TM gap above band 3 of a hexagonal photonic crystal of round rods, with plane group p3m1

Light in the plane of an infinite crystal obeys −∇²E = (2πν)² εE, for the field perpendicular to the plane, where ν is 1 over the vacuum wavelength. The cell is spanned by two unit vectors 120° apart. With centres in fractional coordinates, ε = 6 in discs of radius 0.15 centred at (0.15, 0.3), (0.15, 0.85) and (0.7, 0.85); and ε = 1 elsewhere. Bound max ν₃(k) and min ν₄(k) over the Brillouin zone.

Bounds, including that on |k|, are rounded outwards (lower ones down, upper ones up). So are the percentages that bound gap/midgap, which come from the printed bounds on ν.

Wave vectors are listed in the reciprocal basis, so exp(2πi G·r) is periodic for integers G = (h, j), and |G|² = (4/3)[h² + hj + j²]. The discs fill f = 3×π×0.15²/(√3/2) ≈ 0.24486 of the cell. So ε has mean 2.224 and Fourier coefficients 5 × f F S, where F = 2J₁(x)/x at x = 2π|G| × radius, and S is the mean of exp(−2πi G·r) over the centres. These are the first few, with each entry calculated from unrounded values:

G | G² | x | F | S | coefficient
(1, 0) | 4/3 | 1.09 | 0.859 | 0.289 − 0.222i | 0.304 − 0.234i
(1, 1) | 4 | 1.88 | 0.617 | −0.301 | −0.227
(2, 0) | 16/3 | 2.18 | 0.514 | −0.476 − 0.830i | −0.299 − 0.522i
(2, 1) | 28/3 | 2.88 | 0.266 | −0.074 − 0.407i | −0.024 − 0.132i
(3, 0) | 12 | 3.26 | 0.144 | −0.364 − 0.402i | −0.064 − 0.071i
(2, 2) | 16 | 3.77 | 0.013 | 0.873 | 0.014
(3, 1) | 52/3 | 3.92 | −0.019 | 0.214 + 0.119i | −0.005 − 0.003i

Write [g] for a function's matrix in the kept plane waves. Ritz's method, with [ε], gives upper bounds. By Cauchy–Schwarz, multiplication by a positive g is at least the operator that is [1/g]⁻¹ on those waves and 0 on the rest. Apply that to g = c − ε, with a constant c > 6. The omitted waves then decouple and see ε = c. So replacing [ε] by c − [1/g]⁻¹ gives lower bounds, so long as each omitted wave has |k + G|² ≥ cν².

Symmetry and time reversal leave 1/12 of the zone, a triangle with corners Γ = (0, 0), M = (1/2, 0) and K = (1/3, 1/3). There |k| ≤ 0.667, so c = (least omitted |G| − 0.667)²/0.87², rounded down, serves up to ν = 0.87. Where a coarse search puts the edges:

waves | next G² | c | ν₃ at Γ | ν₄ at M | time
13 | 16/3 | 3.56 | ≤ 0.596, no lower bound | ≤ 0.778, no lower bound | 4 ms
43 | 52/3 | 16.1 | [0.5806, 0.5888] | [0.740, 0.755] | 11 ms
121 | 48 | 51.7 | [0.5870, 0.5884] | [0.7497, 0.7518] | 85 ms
349 | 388/3 | 151 | [0.58795, 0.58823] | [0.75102, 0.75138] | 0.99 s

With 349 waves, the symmetry points and corners have:

k | vacuum ν² | ν₃ | ν₄
Γ | 0, 4/3 (×6) | [0.587, 0.589] | [0.802, 0.804]
M | 1/3 (×2), 1 (×2) | [0.567, 0.568] | [0.751, 0.752]
K | 4/9 (×3), 16/9 (×3) | [0.493, 0.494] | [0.783, 0.785]

The quadratic form is convex in k. So on a triangle, the top Ritz value in the centre's three lowest states is greatest at a corner, and bounds ν₃ from above. Five triangles give ν₃ ≤ 0.5986:

corners | its ν there
Γ, (1/8, 0), (1/12, 1/12) | 0.5986, 0.5866, 0.5859
(1/12, 1/12), (1/4, 0), (1/6, 1/6) | 0.5882, 0.5856, 0.5687
(1/8, 0), (1/4, 0), (1/12, 1/12) | 0.5866, 0.5806, 0.5876
(1/6, 1/6), M, K | 0.5749, 0.5984, 0.5040
(1/4, 0), M, (1/6, 1/6) | 0.5839, 0.5759, 0.5731

For ν₄, take the lower-bound form, replace it by its tangent in k at the centre, and add a large penalty, of rank three, on its own three lowest states there. The least eigenvalue is then at most ν₄², and concave in k, so it's least at a corner. Five triangles give ν₄ ≥ 0.7265:

corners | its ν there
Γ, (1/4, 0), (1/6, 1/6) | 0.7757, 0.7819, 0.7741
(1/6, 1/6), (1/3, 1/12), K | 0.7772, 0.7556, 0.7623
(1/4, 0), M, (1/6, 1/6) | 0.7806, 0.7265, 0.7769
(1/3, 1/12), (5/12, 1/6), K | 0.7499, 0.7684, 0.7724
(1/3, 1/12), M, (5/12, 1/6) | 0.7613, 0.7400, 0.7616

Now bisect the worst cell repeatedly, each half keeping its parent's bound if that is better.

triangles | max ν₃ ≤ | min ν₄ ≥ | gap/midgap ≥ | time
1 + 1 | 0.6767 | 0.7165 | 5.7% | 0.4 s
5 + 5 | 0.5986 | 0.7265 | 19.3% | 1.9 s
20 + 20 | 0.5883 | 0.7506 | 24.2% | 7.9 s
20 + 80 | 0.5883 | 0.7510 | 24.2% | 26 s

So 0.5883 < ν < 0.7510 has no TM mode. Conversely ν₃ ≥ 0.58795 at Γ and ν₄ ≤ 0.75138 at M, which encloses both edges and limits the ratio to 24.5%. Before rounding, the cutoff's uncertainty in those two levels makes up 96% of the enclosures' combined width. Those two Ritz states hold 92% and 47% of their electric energy where ε = 6.

TE modes fill this gap: band 3 runs from below 0.569 at K to above 0.869 at Γ.

With 151 waves and other sizes:

radius | max ν₃ | min ν₄
0.12 | [0.648, 0.652] | [0.812, 0.814]
0.14 | [0.604, 0.607] | [0.772, 0.775]
0.16 | [0.571, 0.573] | [0.724, 0.727]
0.18 | [0.545, 0.547] | [0.672, 0.675]

Raising ε anywhere lowers every frequency, so 0.652 < ν < 0.672 stays free of TM modes even if each radius errs independently by up to 0.03.